Choosing moments to bound the energy of an eight-site piece of the triangular lattice in the Hubbard model

The sites, with one orbital each, lie on a triangular grid:

 1
   2   3
 4   5   6   7
           8

The 11 nearest-neighbour bonds are 1–2–3, 4–5–6–7–8, 2–4, 2–5, 3–5, 3–6 and 6–8. The Hamiltonian is H = −Σ tᵢⱼhᵢⱼ + U Σ nᵢ↑nᵢ↓, where hᵢⱼ = Σσ (c†ᵢσ cⱼσ + h.c.) hops along a bond. The hopping tᵢⱼ is 0.5 on 6–7 and 6–8, and 1 on the other bonds, with U = 6.

E₀ is the lowest energy of this finite lattice model with four electrons. Which of 11 families of constraints raise a lower bound on it most?

Bounds are rounded outwards (lower ones down, upper ones up). Unless stated otherwise, gaps and percentages come from the printed numbers.

The one-electron levels are −3.043, −1.386, −0.587, −0.176, 0.812, 1, 1.505 and 1.876, so four free electrons close a shell below a gap of 0.799, at a total of −8.86. With the interaction, the best determinant found, which breaks spin symmetry with |n↑ − n↓| up to 0.63, gives E₀ ≤ −6.30328, and a Lanczos vector of spin 0 over 784 determinants gives E₀ ≤ −7.14845. Their difference, 0.84517, serves as the correlation energy.

A ground state makes the matrix ⟨A†B⟩ positive semidefinite for A, B in any list of operators, and has ⟨A†(Σnᵢ − 4)⟩ = 0, so the least ⟨H⟩ under these conditions is a lower bound. The first list has 1, cᵢσ, nᵢ, nᵢ↑nᵢ↓, cᵢ↑cᵢ↓, the spins Sᵢ and their adjoints. Averaging over spin rotations and the symmetry (7↔8) leaves 167 unknown moments, and the bound is −8.85814, which up to rounding is no better than dropping the interaction. No state has the optimal moments found. They make site 6 empty, single and double with probabilities p₀ = 0.386, p₁ = 0.614 and p₂ = 0.000, for which Cauchy–Schwarz limits √(⟨h₃₆⟩² + ⟨h₅₆⟩² + ⟨h₆₇⟩² + ⟨h₆₈⟩²) to √(8p₁)(√p₀ + √p₂) = 1.38, yet they have √(0.753² + 0.698² + 1.072² + 1.072²) = 1.83.

At site 3 the equations of motion are
  [c₃↑, H] = −c₂↑ − c₅↑ − c₆↑ + 6n₃↓c₃↑,
  [n₃↓c₃↑, H] = 6n₃↓c₃↑ − (n₃↓c₂↑ − S⁻₃c₂↓ + c†₂↓c₃↑c₃↓) − (n₃↓c₅↑ − S⁻₃c₅↓ + c†₅↓c₃↑c₃↓) − (n₃↓c₆↑ − S⁻₃c₆↓ + c†₆↓c₃↑c₃↓).
They suggest some of these 11 candidates, each taken together with adjoints, spin-rotated images and i ↔ j:
- Hubbard operators: nᵢ↓cᵢ↑ on the 8 sites
- bond hops: c†ᵢσ cⱼσ′ on the 11 bonds
- spin-dressed electrons: Sᶻᵢcⱼ↑ + S⁻ᵢcⱼ↓ on the 11 bonds
- charge-dressed electrons: nᵢcⱼ↑ on the 11 bonds
- pair-dressed holes: c†ⱼ↓cᵢ↑cᵢ↓ on the 11 bonds
- assisted hops: Σσ (nᵢ,−σ − ½)c†ᵢσ cⱼσ on the 11 bonds
- distant charge dressings: nᵢcₖ↑ on the 10 pairs i, k two bonds apart
- distant hops: c†ᵢσ cₖσ′ on the 10 pairs i, k two bonds apart
- two-site density matrices: ρ ⪰ 0 on the 11 bonds
- three-site density matrices: ρ ⪰ 0 on the 16 connected triples
- stationarity conditions: ⟨[H, A†B]⟩ = 0, true of any eigenstate, for A and B of the form cᵢ↑ or nᵢ↓cᵢ↑

Each round tries every candidate left. The table gives the share of the remaining gap that it closes, and the best is kept. A row ends when its family is kept. We stop after six rounds. Figures for sets whose bounds aren't printed use unrounded values.

candidate | round 1 | round 2 | round 3 | round 4 | round 5 | round 6
Hubbard operators | 64% | 62%
bond hops | 67% | 51% | 29% | 4% | 0.1% | 0%
spin-dressed electrons | 0% | 24% | 62%
charge-dressed electrons | 4% | 18% | 47% | 28%
pair-dressed holes | 57% | 57% | 16% | 27% | 35% | 37%
assisted hops | 43% | 28% | 34% | 10% | 4% | 1%
distant charge dressings | 0% | 2% | 6% | 10% | 36%
distant hops | 0% | 1% | 1% | 0% | 0.3% | 3%
two-site density matrices | 29% | 0% | 0% | 0% | 0% | 0%
three-site density matrices | 71%
stationarity conditions | 0% | 19% | 13% | 14% | 12% | 8%

round | added | moments | largest block | seconds for the kept set | E₀ ≥ | gap/correlation energy
1 | three-site density matrices | 1146 | 14 | 1.8 | −7.64216 | 58%
2 | Hubbard operators | 1158 | 14 | 2.1 | −7.33600 | 22%
3 | spin-dressed electrons | 1316 | 33 | 2.7 | −7.21903 | 8.4%
4 | charge-dressed electrons | 1630 | 52 | 4.0 | −7.19905 | 6.0%
5 | distant charge dressings | 2086 | 66 | 8.3 | −7.18078 | 3.8%
6 | pair-dressed holes | 2710 | 85 | 14 | −7.16895 | 2.4%

The spin-dressed electrons work together with the three-site density matrices: they raise the bound by under 0.001 in round 1, but by 0.120 in round 2. Once the three-site density matrices are in, the gain from bond hops falls from 1.141 to 0.250. Leaving one family out of the final set multiplies its gap by 1.68 (three-site density matrices), 1.99 (Hubbard operators), 2.4 (spin-dressed electrons), 2.1 (charge-dressed electrons), 1.60 (distant charge dressings) and 1.58 (pair-dressed holes).

Here are some uncertified moments of the optima found, beside the symmetry-averaged trial state's.

moment | round 1 | round 2 | round 6 | trial state
⟨n₁⟩ | 0.350 | 0.356 | 0.369 | 0.354
⟨n₂⟩ | 0.601 | 0.583 | 0.582 | 0.582
⟨n₃⟩ | 0.502 | 0.464 | 0.457 | 0.455
⟨n₄⟩ | 0.403 | 0.371 | 0.394 | 0.396
⟨n₅⟩ | 0.566 | 0.541 | 0.541 | 0.541
⟨n₆⟩ | 0.551 | 0.601 | 0.580 | 0.582
⟨n₇⟩ | 0.513 | 0.542 | 0.538 | 0.545
⟨n₁↑n₁↓⟩ | 0.0003 | 0.001 | 0.002 | 0.002
⟨n₂↑n₂↓⟩ | 0.018 | 0.025 | 0.033 | 0.034
⟨n₃↑n₃↓⟩ | 0.010 | 0.016 | 0.016 | 0.016
⟨n₄↑n₄↓⟩ | 0.004 | 0.006 | 0.008 | 0.009
⟨n₅↑n₅↓⟩ | 0.021 | 0.028 | 0.029 | 0.029
⟨n₆↑n₆↓⟩ | 0.015 | 0.020 | 0.021 | 0.022
⟨n₇↑n₇↓⟩ | 0.007 | 0.009 | 0.010 | 0.011
⟨h₁₂⟩ | 0.736 | 0.729 | 0.728 | 0.721
⟨h₂₃⟩ | 0.790 | 0.669 | 0.675 | 0.678
⟨h₂₄⟩ | 0.858 | 0.864 | 0.867 | 0.873
⟨h₂₅⟩ | 0.855 | 0.847 | 0.863 | 0.871
⟨h₃₅⟩ | 0.878 | 0.879 | 0.892 | 0.892
⟨h₃₆⟩ | 0.814 | 0.825 | 0.779 | 0.770
⟨h₄₅⟩ | 0.746 | 0.726 | 0.730 | 0.730
⟨S₁·S₂⟩ | −0.022 | −0.016 | −0.046 | −0.047
⟨S₂·S₃⟩ | −0.057 | −0.041 | −0.052 | −0.052
⟨S₂·S₄⟩ | −0.087 | −0.075 | −0.109 | −0.111
⟨S₂·S₅⟩ | −0.133 | −0.109 | −0.118 | −0.119
⟨S₃·S₅⟩ | −0.133 | −0.118 | −0.113 | −0.114
⟨S₃·S₆⟩ | −0.069 | −0.051 | −0.075 | −0.075

With the multipliers checked in interval arithmetic, the families kept give −7.16895 ≤ E₀ ≤ −7.14845. For other values of U, here is the bracket with the first list and Hubbard operators, and the share of it that one more family closes.

U | −8 | −2 | 1 | 2 | 4 | 8 | 16
E₀ ≤ | −18.560 | −10.320 | −8.369 | −7.995 | −7.478 | −6.924 | −6.480
E₀ ≥ | −19.062 | −10.520 | −8.437 | −8.201 | −7.931 | −7.664 | −7.472
bond hops | 3% | 29% | 52% | 53% | 49% | 46% | 43%
spin-dressed electrons | 18% | 60% | 83% | 82% | 78% | 75% | 74%
charge-dressed electrons | 38% | 64% | 78% | 73% | 68% | 66% | 67%
pair-dressed holes | 22% | 35% | 40% | 37% | 33% | 24% | 15%
assisted hops | 7% | 7% | 24% | 33% | 38% | 45% | 54%
distant charge dressings | 10% | 24% | 28% | 26% | 22% | 15% | 9%
distant hops | 0% | 0% | 0% | 0% | 0.4% | 1% | 1%
two-site density matrices | 11% | 20% | 25% | 28% | 25% | 19% | 15%
three-site density matrices | 37% | 49% | 67% | 68% | 70% | 70% | 69%
stationarity conditions | 5% | 7% | 10% | 12% | 16% | 18% | 17%